Is there a gap in a qubit chain with the moves 0010 ↔ 1101, 0011 ↔ 1111 and 1001 ↔ 1100?

Each site of an infinite chain has the states |0⟩, |1⟩, and H = Σhᵢ, where hᵢ acts on 4 consecutive sites as P₁ + P₂ + P₃ + P₄, with orthogonal projectors on
P₁: |0010⟩ − |1101⟩
P₂: |0011⟩ − 2|1111⟩
P₃: 2|1001⟩ − 3|1100⟩
P₄: the span of |0001⟩, |1000⟩, |1110⟩
Bound Δ, the infimum of the positive spectrum over all finite defects and domain walls between zero-energy states.

All bounds are rounded outwards (lower ones down, upper ones up). The percentage width comes from the printed bounds, as does the percentage after “at least”, which is rounded down.

Up to period 3, the repeating patterns on which no term acts are 0 and 01.

Upper bounds. H maps a finite defect in such patterns only to other shapes and positions of it, and any positive level among these is at least Δ. A search of hundreds of defects for low levels gave these examples:
- …0101 101 000… and …1010 001 000… form a closed class, which stays in place. On it 2H = [[3,−1], [−1,7]]. Here the lowest level is (5 − √5)/2 ≤ 1.382.
- …0101 1 000…, …1010 01 000… and …0101 1101 000… form a closed class, which stays in place. On it 26H = [[44,−12,0], [−12,47,−13], [0,−13,65]]. Here the lowest level is (52 − √442)/26 ≤ 1.192.
- …1010 000… cannot move. On it H = 1.
- …0101 1010… reaches more than 1000 shapes. Keeping 3, 10, 40, 200, 1000 of them, always adding the narrowest neighbour (widths up to 6, 6, 7, 9, 11), and minimizing ⟨H²⟩/⟨H⟩, which ignores zero modes, gives Δ ≤ 0.431, 0.431, 0.4109, 0.4107, 0.4103.

On 5 sites, h₁+h₂ splits the strings on which it acts into connected classes. Those with the lowest nonzero levels are:
00010 01101: [[3,−1], [−1,1]]/2, characteristic polynomial 2x² − 4x + 1, eigenvalues (2 − √2)/2, (2 + √2)/2
00110 11110: [[1,−2], [−2,9]]/5, characteristic polynomial 5x² − 10x + 1, eigenvalues (5 − 2√5)/5, (5 + 2√5)/5
00111 10011 11001 11100 11111: [[13,0,0,0,−26], [0,33,−30,0,−26], [0,−30,65,−30,0], [0,0,−30,110,0], [−26,−26,0,0,104]]/65, characteristic polynomial (x − 1)(4225x⁴ − 16900x³ + 18561x² − 3322x + 64), eigenvalues 0.0219, 0.194, 1, 1.81, …
10010 11000 11101: [[21,−12,−13], [−12,44,0], [−13,0,39]]/26, characteristic polynomial (x − 2)(26x² − 52x + 17), eigenvalues (26 − 3√26)/26, (26 + 3√26)/26, 2

On 7 sites, h₁+h₂+h₃+h₄ has these lowest classes:
the 10 strings connected to 0000011: eigenvalues 0.115, 0.315, 1.02, 1.17, …
the 22 strings connected to 0000100: eigenvalues 0.0787, 0.356, 0.412, 0.499, …
the 19 strings connected to 0000101: eigenvalues 0.192, 0.372, 0.544, 0.662, …
0010001 0010100 1101001 1101100: [[65,0,−13,0], [0,13,0,−13], [−13,0,21,−12], [0,−13,−12,31]]/26, characteristic polynomial 26x⁴ − 130x³ + 195x² − 91x + 9, eigenvalues 0.134, 0.604, 1.61, 2.65
0010101 1001010 1100010 1101101 1110110: [[13,0,0,−13,0], [0,21,−12,0,−13], [0,−12,83,−13,0], [−13,0,−13,26,0], [0,−13,0,0,39]]/26, characteristic polynomial 104x⁵ − 728x⁴ + 1702x³ − 1622x² + 585x − 59, eigenvalues 0.162, 0.484, 1.23, 1.74, …
1000111 1010011 1011001 1011100 1011111: [[143,0,0,0,−26], [0,33,−30,0,−26], [0,−30,65,−30,0], [0,0,−30,110,0], [−26,−26,0,0,104]]/65, characteristic polynomial 4225x⁵ − 29575x⁴ + 76021x³ − 86045x² + 38646x − 3344, eigenvalues 0.112, 0.974, 1.53, 1.96, …

A short certificate, checked exactly, is M = 0.11{h₁,h₂} + 0.33{h₂,h₃} + 0.26{h₃,h₄} + 0.2{h₄,h₅} + 0.1{h₅,h₆} + 0.2{h₁,h₃} + 0.25{h₂,h₄} + 0.3{h₃,h₅} + 0.25{h₄,h₆} + 0.1{h₁,h₄} + 0.45{h₂,h₅} + 0.45{h₃,h₆} + 0.6{h₁,h₅} + 0.4{h₂,h₆} + {h₁,h₆} + ΣᵢΣ_P aᵢ(P) Pᵢ ≥ 0, where h = ΣP:
projector | a₁, a₂, a₃, a₄, a₅, a₆ | 1 − Σa
P₁ | 0.06, 0.13, 0.19, 0.17, 0.15, 0.09 | 0.21
P₂ | 0.05, −0.15, 0.2, 0.35, 0.23, 0.11 | 0.21
P₃ | 0, 0.18, 0.45, 0.15, 0, 0.01 | 0.21
P₄ | 0.05, 0.26, 0.17, 0.2, 0.1, 0.01 | 0.21
The anticommutators have total weight 1 at each distance up to 5, as in H², and farther terms commute and have products ≥ 0. So the translates of M add up to at most H² − 0.21H, and Δ ≥ 0.21.

Lower bounds. Let εₘ be the least nonzero level of m consecutive terms with open ends. Terms more than 3 apart commute, so their products are ≥ 0, and ‖h‖ ≤ 1. Squaring the block and adding its translates, as Knabe did, then gives Δ ≥ (mεₘ − 3²)/(m − 3), which no length below makes positive. More flexibly, a semidefinite program makes Σᵢⱼhᵢhⱼ/(m − |i − j|) − γΣhᵢ/m + Y⊗1 − 1⊗Y ≥ 0 on the block, where Y acts on the excited states of m − 1 terms, within each class of strings that they connect. Over all translates Y cancels and only distant products are missing, so H² ≥ γH and Δ ≥ γ.
m | largest matrix | εₘ ≥ | in the class of | unknowns in Y | γ | seconds
4 | 22 | 0.0786 | 0000100 | 152 | fails (≈ −0.51) | 0.1
5 | 53 | 0.0816 | 00000011 | 653 | 0.321 | 0.6
6 | 116 | 0.1116 | 101000111 | 3298 | 0.4040 | 12
7 | 250 | 0.1116 | 0101000111 | – | not run | 0.2

What mattered at m = 5. Each version of that inequality is limited by a worst block state (uncertified), whose products at distance 0, 1, … add up to about the best γ, in units of its energy. With Y = 0 it has 33, 4, 4, 59, ≈0% of its energy on successive terms, whereas Y forces equal shares.
version | % of its energy in the leading parts of h | products by distance | γ
Y = 0 | P₁: 87, P₄: 8, P₃: 5 | 1.000, −0.066, −0.227, −1.533, 0.004 | none
no products beyond distance 3 | P₁: 43, P₄: 41, P₃: 15, P₂: 1 | 1.0000, −0.2535, −0.4375, −0.2311 | 0.0778
full | P₁: 77, P₄: 21, P₃: 2, the rest: <1 | 1.000, −0.181, −0.474, −0.136, 0.112 | 0.321

So 0.4040 ≤ Δ ≤ 0.4103, a width of 1.5% of the upper bound. The level ε₇ ≤ 0.1117, with ≈0, ≈0, ≈0, 2, 2, 52, 44% of its energy on successive terms, lies at least 72% below Δ: the ends put it inside the bulk gap.